Ground-state phase diagram of the Ising model on the stacked honeycomb lattice

The infinite stacked honeycomb lattice consists of the integer points (x, y, z) with x − y not divisible by 3, with metric R² = x² + xy + y² + 2z². Each site has a spin σ = ±1, and H = Σ J σᵢσⱼ, counting each pair once, with couplings labelled by symmetry class.

class | R² | example | pairs per site
1 | 1 | (1,0,0) to (0,1,0) | 3/2
2 | 2 | (1,0,0) to (1,0,1) | 1
3′ | 3 | (2,0,0) to (0,1,0), Δz = 0 | 3
4 | 4 | (−1,0,0) to (1,0,0) | 3/2

Bound the ground-state energy per site, E₀, for all real J₁, J₂, J₃′ and J₄.

With spatial averages C = ⟨σᵢσⱼ⟩, the energy per site is E = (3/2)J₁C₁ + J₂C₂ + 3J₃′C₃′ + (3/2)J₄C₄. An inequality that holds in every state of a small cluster can be averaged over all the cluster's symmetry images. That makes it a linear constraint on these moments in any configuration, periodic or not. Below, a, b, c, … are the values on a cluster's sites, in order, and brackets give the classes of their pairs.

On the triangle a (1,0,0), b (2,0,0), c (0,1,0) [ab, ac in class 1; bc in 3′], ⟨(b+c−a)²⟩ = 3 − 4C₁ + 2C₃′ ≥ 1, as the sum is odd, so L₁ = 1 − 2C₁ + C₃′ ≥ 0.
On the right triangle a (−1,0,0), b (1,0,0), c (0,1,0) [bc in 1; ac in 3′; ab in 4], (a+b−c)² ≥ 1 gives L₂ = 1 − C₁ − C₃′ + C₄ ≥ 0.
On (2,0,0), (0,1,0), (1,2,0) [all pairs in class 3′], (a+b+c)² ≥ 1 gives L₃ = 1 + 3C₃′ ≥ 0.
On the sites of L₂, (b+c−a)² ≥ 1 gives L₄ = 1 + C₁ − C₃′ − C₄ ≥ 0.
On the sites of L₁, (a+b+c)² ≥ 1 gives L₅ = 1 + 2C₁ + C₃′ ≥ 0.
On a (1,0,0), b (2,0,0), c (0,1,0), d (2,1,0), e (0,2,0) [ab, ac, bd, ce in 1; ad, ae, bc, de in 3′; be, cd in 4], ⟨(a−b−c+d+e)²⟩ = 5 − 8C₁ + 8C₃′ − 4C₄ ≥ 1, so L₆ = 1 − 2C₁ + 2C₃′ − C₄ ≥ 0.
On the sites of L₆, ⟨(a+b+c+d+e)²⟩ = 5 + 8C₁ + 8C₃′ + 4C₄ ≥ 1, so L₇ = 1 + 2C₁ + 2C₃′ + C₄ ≥ 0.

These, with the obvious 1 + C₂ ≥ 0 and 1 − C₂ ≥ 0, enclose a polytope with 12 vertices. As E is linear, its least value at a vertex bounds E₀ from below.

vertex | k with Lₖ = 0 | C₁ | C₂ | C₃′ | C₄ | E
I | 1, 2, 4, 6 | 1 | 1 | 1 | 1 | (3J₁ + 2J₂ + 6J₃′ + 3J₄)/2
II | 2, 4, 5, 7 | −1 | 1 | 1 | −1 | (2J₂ + 6J₃′ − 3J₁ − 3J₄)/2
III | 1, 2, 4, 6 | 1 | −1 | 1 | 1 | (3J₁ − 2J₂ + 6J₃′ + 3J₄)/2
IV | 1, 2, 3, 7 | 1/3 | 1 | −1/3 | −1 | (J₁ + 2J₂ − 2J₃′ − 3J₄)/2
V | 1, 2, 3, 7 | 1/3 | −1 | −1/3 | −1 | (J₁ − 2J₂ − 2J₃′ − 3J₄)/2
VI | 3, 4, 5, 6 | −1/3 | 1 | −1/3 | 1 | (2J₂ + 3J₄ − J₁ − 2J₃′)/2
VII | 3, 4, 5, 6 | −1/3 | −1 | −1/3 | 1 | (3J₄ − J₁ − 2J₂ − 2J₃′)/2
VIII | 2, 4, 5, 7 | −1 | −1 | 1 | −1 | (6J₃′ − 3J₁ − 2J₂ − 3J₄)/2
IX | 1, 3, 6 | 1/3 | 1 | −1/3 | −1/3 | (J₁ + 2J₂ − 2J₃′ − J₄)/2
X | 1, 3, 6 | 1/3 | −1 | −1/3 | −1/3 | (J₁ − 2J₂ − 2J₃′ − J₄)/2
XI | 3, 5, 7 | −1/3 | 1 | −1/3 | 1/3 | (2J₂ + J₄ − J₁ − 2J₃′)/2
XII | 3, 5, 7 | −1/3 | −1 | −1/3 | 1/3 | (J₄ − J₁ − 2J₂ − 2J₃′)/2

Periodic structures realize these:
I: σ = +1 everywhere.
II: σ = −1 only where x − y ≡ 2 mod 3 (2-site cell).
III: σ = −1 only where z ≡ 0 mod 2 (4-site cell).
IV: σ = −1 only where x − y ≡ 1, 2 mod 6 (4-site cell).
V: σ = −1 only where x − y + 3z ≡ 1, 2 mod 6 (4-site cell).
VI: σ = −1 only where x + y ≡ 0 mod 2 (4-site cell).
VII: σ = −1 only where x + y + z ≡ 0 mod 2 (4-site cell).
VIII: σ = −1 only where 2x − 2y + 3z ≡ 1, 2 mod 6 (4-site cell).
IX: σ = −1 only where y ≡ 0, 1 mod 4 (8-site cell).
X: σ = −1 only where x + y + 2z ≡ 0, 1 mod 4 (8-site cell).
XI: σ = −1 only where 4x − y ≡ 1, 2, 4, 11 mod 12 (8-site cell).
XII: σ = −1 only where 5x + y + 6z ≡ 1, 2, 4, 11 mod 12 (8-site cell).

As all 12 are realized, the bound is always exact. A realized vertex is a ground state wherever no adjacent vertex (in brackets) is lower, for example:
X: J₁ + 4J₃′ + 2J₄ ≥ 0 (III), J₄ ≤ 0 (V), 2J₄ ≥ J₁ (VII), J₂ ≥ 0 (IX).
XI: 4J₃′ ≥ J₁ + 2J₄ (II), J₁ ≥ 2J₄ (IV), J₄ ≥ 0 (VI), J₂ ≤ 0 (XII).
XII: J₁ ≥ 2J₄ (V), J₄ ≥ 0 (VII), 4J₃′ ≥ J₁ + 2J₄ (VIII), J₂ ≥ 0 (XI).

The last table starts from the box in which each moment has its own range, and admits the Lₖ by cluster size. It counts the region's vertices and those that a structure realizes. The searches whose results were kept took 0.01 s, with candidate clusters and inequalities already listed.

inequalities | vertices | realized | relative volume
none | 16 | 4 | 5.79
up to 3 sites | 12 | 8 | 1.29
up to 5 sites | 12 | 12 | 1.00